The C5–C6 π bond order in isatin from energy bounds alone

Isatin, C₈H₅NO₂, has the SMILES O=C1Nc2ccccc2C1=O, whose order numbers its heavy atoms. It is held planar, with these (y, z) in Å: O1 (0.71, 3.67), C2 (0.45, 2.49), N3 (1.35, 1.43), C4 (0.71, 0.19), C5 (1.28, −1.08), C6 (0.40, −2.18), C7 (−0.99, −2.02), C8 (−1.54, −0.74), C9 (−0.69, 0.36), C10 (−0.96, 1.80), O11 (−2.01, 2.41). Hydrogens lie on the outer bisectors, with N–H = 1.01 Å and C–H = 1.09 Å. Ĥ is the Coulomb Hamiltonian of 6 of its 12 valence π electrons (70 electrons in all are frozen) in 8 orbitals: π₄² π₅² π₆² of Hartree–Fock (RHF) in 6-31G, and the 5 virtual π combinations closest to the STO-3G space. Its rounded integrals define a finite-basis problem, not the continuum one. Energies are in mEh, with totals counted from E(RHF) = −509.824 Eh. The Fock levels are π₄ −464, π₅ −374 (27% on C5), π₆ −335 (27% on C7), π₇ 94 (22% each on C10 and O11), π₈ 193 (29% on C8), π₉ 233 (22% on C7), π₁₀ 324 (28% each on C10 and C2) and π₁₁ 437 (20% on C9). Percentages are uncertified weights of orbitals on atoms and, below, of vectors in excitations i → a of the RHF determinant (only the largest are listed).

ψ is the lowest of 1176 ¹A′ states (in Cs), and A is the C5–C6 π bond order, ½(u†v + v†u) summed over spin, for their atomic p_x orbitals u and v. Operators are projected on these states. Atomic orbitals are the valence STO-3G functions, projected on all valence π orbitals, inactive ones included, and Löwdin-orthogonalized. Enclose ⟨A⟩ in ψ from the concavity of the lowest energy of Ĥ + λA, using a sharp floor under the second level and these trial states, found anew at each λ in fixed orbitals: Ritz vectors in the Hartree–Fock determinant's Krylov spaces. Bounds are rounded outwards. Widths are taken from the printed bounds; other table entries, intermediate steps and diagnostics use unrounded values.

As exceptions, the worked example's bounds on ⟨A⟩, its δ, each λ* and ratios quoted in the text come from the printed numbers. The Ritz bound U is rounded up, and Temple's L down.

Shell by shell, RHF gives 0.2459 (frozen electrons) + 2×0.0360 (π₄) + 2×0.2366 (π₅) − 2×0.0686 (π₆) ≈ 0.654. A's spectrum lies between A₋ = −0.75 and A₊ = 1. With ψ as a trial state, the lowest ¹A′ level of Ĥ + λ(A − 0.65) obeys E₀(λ) ≤ E₀(0) + λ(⟨A⟩ − 0.65). So ⟨A⟩ is enclosed by a Ritz bound U ≥ E₀(0) and Temple's L = E − σ²/(β − E) ≤ E₀(±λ), where E and σ are a trial state's mean energy and spread. β is the second level (at λ = 0, 72% π₆ → π₇) rounded down, and is proved by an untimed Cholesky factorization after lifting the lowest state. λ is in mEh.

Krylov 4 (4 functions) has U = −49.05. At λ = 50, L = −50.850 − 23.801²/(176 + 50.850) ≈ −53.35, so ⟨A⟩ ≥ 0.65 + (−53.35 + 49.05)/50 ≈ 0.56. At λ = −50, L = −49.191 − 22.056²/(179 + 49.191) ≈ −51.33, so ⟨A⟩ ≤ 0.65 + (−49.05 + 51.33)/50 ≈ 0.70.
λ | E | σ | β | L | ⟨A⟩
−200 | −59.75 | 36.9 | 164 | −65.85 | ≤ 0.74
−100 | −51.10 | 26.6 | 177 | −54.20 | ≤ 0.71
−50 | −49.19 | 22.1 | 179 | −51.33 | ≤ 0.70
−20 | −48.89 | 20.7 | 180 | −50.77 | ≤ 0.74
−10 | −48.94 | 20.6 | 179 | −50.80 | ≤ 0.83
0 | −49.06 | 20.7 | 179 | −50.93 | –
10 | −49.25 | 20.9 | 179 | −51.18 | ≥ 0.43
20 | −49.53 | 21.4 | 178 | −51.54 | ≥ 0.52
50 | −50.85 | 23.8 | 176 | −53.35 | ≥ 0.56
100 | −54.85 | 30.7 | 169 | −59.07 | ≥ 0.54
200 | −70.93 | 48.6 | 146 | −81.83 | ≥ 0.48

Summed over excited states, the uncertified curvature −E₀″(0) is χ = 2×0.190²/229 (72% π₆ → π₇) + 2×0.173²/276 (46% π₅ → π₇) + 2×0.119²/324 (37% π₅ → π₇) + 2×0.107²/396 (33% π₅ → π₉) + … ≈ 0.000906. If the uncertainty δ = U − L(0) = 1.88 and χ stayed constant, ±λ would give a width of 2δ/λ + χλ, which is least, 0.12, at λ* = √(3.76/0.000906) ≈ 64. Of the actual 0.14, rounding aside, about 54% comes from the errors of L, 35% from curvature and the rest from the error of U. Upper bounds E cannot replace L: doing so at λ = ±2 would claim [0.63333, 0.63487], and miss the true 0.63302.

For each trial space, trying round λ in a range set by λ*, the excitation gap and A's spread, and with the width in units of 0.0209, the distance from RHF's 0.6539 to the uncertified true 0.6330:
trial | dimension | ms each | δ | λ* | best λ tried | lower | upper | width
RHF | 1 | <0.1 | 230 | 710 | 200, −500 | A₋ | A₊ | 84
Krylov 2 | 2 | 2 | 27 | 240 | ±200 | 0.31 | 0.89 | 28
Krylov 4 | 4 | 3 | 1.9 | 64 | ±50 | 0.56 | 0.70 | 6.7
Krylov 6 | 6 | 4 | 0.18 | 20 | ±20 | 0.613 | 0.652 | 1.9
Krylov 8 | 8 | 6 | 0.033 | 8.5 | ±10 | 0.624 | 0.641 | 0.81
Krylov 12 | 12 | 8 | 0.00083 | 1.4 | ±1 | 0.6317 | 0.6343 | 0.12

From Krylov 4 to Krylov 12, δ shrinks 2300-fold and the width 54-fold. The RHF value, 0.65395, is first excluded by Krylov 6, and Krylov 12 proves that correlation in this space lowers ⟨A⟩ by 0.0196 to 0.0223. Of the uncertified shift, −0.0209, changes of occupation (chiefly π₅ −0.055, π₆ −0.051, π₇ +0.029, π₈ +0.047 and π₉ +0.038) supply −0.0184. The other −0.0025 is off-diagonal, A_pq times the density matrix, with its largest terms from π₆–π₇ (2×0.0607×(−0.0239) ≈ −0.0029), π₆–π₈ (2×0.0933×0.0149 ≈ 0.0028) and π₅–π₇ (2×0.0772×0.0131 ≈ 0.0020).